6 bosons with linear attraction and Coulomb repulsion in 2D

In the 2D continuum (ħ = 1), 6 bosons have H = Σ pᵢ²/2 + Σ (1/(4rᵢⱼ) + rᵢⱼ), with 15 pairs. Bound the lowest energy E at zero total momentum.

Final and intermediate bounds are rounded outwards (lower ones down, upper ones up), with their coefficients rounded in the safe direction. Gaps come from the printed numbers.

1. Hall and Post's identity. At zero total momentum Σ pᵢ² = Σ (pᵢ − pⱼ)²/6, so H is 1/3 of a sum over pairs of h = −∇² + 3/(4r) + 3r.

2. A Coulomb envelope. Positive powers of r are convex in 1/r, so they lie above their tangents, and −∇² − g/r ≥ −g²/(2ℓ + 1)² at angular momentum ℓ.
Touching at r = 0.7, h ≥ −∇² + 4.2 − 0.72/r ≥ 4.2 − 0.72²/1 = 3.6816.
So E ≥ 5·3.6816 = 18.408.

3. Local energies. If φu > 0 and Q = r(h − ε)(φu)/φ ≥ 0, then h ≥ ε at that angular momentum, by Barta's inequality. The polynomial u is the series solution of Q = 0, cut off and rounded down.
ε = 4.3, φ = exp(−1.4r): Q = −ru″ − (1 − 2.8r)u′ + (2.15 − 6.26r + 3r²)u.
Then u = 1 + 2.1r gives Q ≥ 0.05 + 4.13r − 10.2r² + 6.3r³ ≥ 0, as 10.2² ≤ 4·4.13·6.3.
ε = 4.5, φ = exp(−2r): Q = −ru″ − (1 − 4r)u′ + (2.75 − 8.5r + 3r²)u.
Then u = 1 + 2.7r + 2.4r² gives Q ≥ 0.05 + 0.125r + 5.85r² − 12.3r³ + 7.2r⁴ ≥ 0, as 12.3² ≤ 4·5.85·7.2.
ε = 4.78, φ = exp(−2.5r): Q = −ru″ − (1 − 5r)u′ + (3.25 − 11.03r + 3r²)u.
Then u = 1 + 3.25r + 3.94r² + 2.15r³ gives Q ≥ 0.0225r + 0.0075r² + 5.529r³ − 11.90r⁴ + 6.45r⁵ ≥ 0, as 11.90² ≤ 4·5.529·6.45.
ε = 4.85, φ = exp(−3r): Q = −ru″ − (1 − 6r)u′ + (3.75 − 13.85r + 3r²)u.
Then u = 1 + 3.75r + 5.67r² + 4.48r³ + 1.88r⁴ gives Q ≥ 0.0325r + 0.045r² + 0.0805r³ + 7.132r⁴ − 12.60r⁵ + 5.64r⁶ ≥ 0, as 12.60² ≤ 4·7.132·5.64.
The first polynomial gives E ≥ 5·4.3 = 21.5, and the last E ≥ 5·4.85 = 24.25.

4. A trial state. With all 6 in exp(−r²/2), the relative motion has the oscillator energy 5, half of it kinetic, and Σ⟨1/rᵢⱼ⟩ = 15·√(π/2) ≤ 18.800 and Σ⟨rᵢⱼ⟩ = 15·√(π/2) ≤ 18.800.

5. The upper bound. Stretching that state by t gives ⟨H⟩ ≤ 5/(2t²) + 4.7/t + 18.8t. At t = 0.77, E ≤ 24.797.

Result: 24.25 ≤ E ≤ 24.797. Relative to the trial state's kinetic energy, (5/2)/0.77² ≈ 4.22, the gaps are 151% (Coulomb envelope), 78.1% (first polynomial) and 13.0% (last polynomial). The pair's numerical solution, which guided each ε, would give 24.658 (uncertified).

Second case. 6 bosons have H = Σ pᵢ²/2 + Σ (1/(2rᵢⱼ) + rᵢⱼ), with 15 pairs.

1. Hall and Post's identity. At zero total momentum Σ pᵢ² = Σ (pᵢ − pⱼ)²/6, so H is 1/3 of a sum over pairs of h = −∇² + 3/(2r) + 3r.

2. A Coulomb envelope.
Touching at r = 0.84, h ≥ −∇² + 5.04 − 0.6168/r ≥ 5.04 − 0.6168²/1 ≥ 4.6595.
So E ≥ 5·4.6595 ≥ 23.297.

3. Local energies.
ε = 5.1, φ = exp(−r): Q = −ru″ − (1 − 2r)u′ + (2.5 − 6.1r + 3r²)u.
Then u = 1 + 2.5r gives Q ≥ 5.15r − 12.3r² + 7.5r³ ≥ 0, as 12.3² ≤ 4·5.15·7.5.
ε = 5.6, φ = exp(−1.9r): Q = −ru″ − (1 − 3.8r)u′ + (3.4 − 9.21r + 3r²)u.
Then u = 1 + 3.4r + 3.81r² gives Q ≥ 0.03r + 13.59r² − 24.90r³ + 11.43r⁴ ≥ 0, as 24.90² ≤ 4·13.59·11.43.
ε = 5.76, φ = exp(−2.4r): Q = −ru″ − (1 − 4.8r)u′ + (3.9 − 11.52r + 3r²)u.
Then u = 1 + 3.9r + 5.60r² + 3.74r³ gives Q ≥ 0.01r + 0.012r² + 15.63r³ − 26.29r⁴ + 11.22r⁵ ≥ 0, as 26.29² ≤ 4·15.63·11.22.
ε = 5.85, φ = exp(−2.8r): Q = −ru″ − (1 − 5.6r)u′ + (4.3 − 13.69r + 3r²)u.
Then u = 1 + 4.3r + 7.22r² + 6.22r³ + 2.83r⁴ gives Q ≥ 0.063r² + 0.0202r³ + 12.06r⁴ − 20.09r⁵ + 8.49r⁶ ≥ 0, as 20.09² ≤ 4·12.06·8.49.
The first polynomial gives E ≥ 5·5.1 = 25.5, and the last E ≥ 5·5.85 = 29.25.

4. A trial state. As in the last case.

5. The upper bound. Stretching that state by t gives ⟨H⟩ ≤ 5/(2t²) + 9.4/t + 18.8t. At t = 0.89, E ≤ 30.450.

Result: 29.25 ≤ E ≤ 30.450. Relative to the trial state's kinetic energy, (5/2)/0.89² ≈ 3.16, the gaps are 226% (Coulomb envelope), 157% (first polynomial) and 38.0% (last polynomial). The pair's numerical solution would give 29.812 (uncertified).

Third case. 6 bosons have H = Σ pᵢ²/2 + Σ (1/rᵢⱼ + rᵢⱼ), with 15 pairs.

1. Hall and Post's identity. At zero total momentum Σ pᵢ² = Σ (pᵢ − pⱼ)²/6, so H is 1/3 of a sum over pairs of h = −∇² + 3/r + 3r.

2. A Coulomb envelope.
Touching at r = 1.07, h ≥ −∇² + 6.42 − 0.4347/r ≥ 6.42 − 0.4347²/1 ≥ 6.2310.
So E ≥ 5·6.2310 = 31.155.

3. Local energies.
ε = 6.6, φ = exp(−r): Q = −ru″ − (1 − 2r)u′ + (4 − 7.6r + 3r²)u.
Then u = 1 + 4r gives Q ≥ 16.4r − 27.4r² + 12r³ ≥ 0, as 27.4² ≤ 4·16.4·12.
ε = 7.0, φ = exp(−1.5r): Q = −ru″ − (1 − 3r)u′ + (4.5 − 9.25r + 3r²)u.
Then u = 1 + 4.5r + 6.1r² gives Q ≥ 0.1r + 25.4r² − 43.0r³ + 18.3r⁴ ≥ 0, as 43.0² ≤ 4·25.4·18.3.
ε = 7.25, φ = exp(−2.1r): Q = −ru″ − (1 − 4.2r)u′ + (5.1 − 11.66r + 3r²)u.
Then u = 1 + 5.1r + 8.94r² + 7.13r³ gives Q ≥ 0.01r + 0.054r² + 37.26r³ − 56.32r⁴ + 21.39r⁵ ≥ 0, as 56.32² ≤ 4·37.26·21.39.
ε = 7.37, φ = exp(−2.6r): Q = −ru″ − (1 − 5.2r)u′ + (5.6 − 14.13r + 3r²)u.
Then u = 1 + 5.6r + 11.58r² + 12.12r³ + 6.882r⁴ gives Q ≥ 0.03r + 0.072r² + 0.0066r³ + 45.169r⁴ − 60.883r⁵ + 20.646r⁶ ≥ 0, as 60.883² ≤ 4·45.169·20.646.
The first polynomial gives E ≥ 5·6.6 = 33, and the last E ≥ 5·7.37 = 36.85.

4. A trial state. As in the last case.

5. The upper bound. Stretching that state by t gives ⟨H⟩ ≤ 5/(2t²) + 18.8/t + 18.8t. At t = 1.11, E ≤ 39.834.

Result: 36.85 ≤ E ≤ 39.834. Relative to the trial state's kinetic energy, (5/2)/1.11² ≈ 2.03, the gaps are 428% (Coulomb envelope), 337% (first polynomial) and 147% (last polynomial). The pair's numerical solution would give 37.724 (uncertified).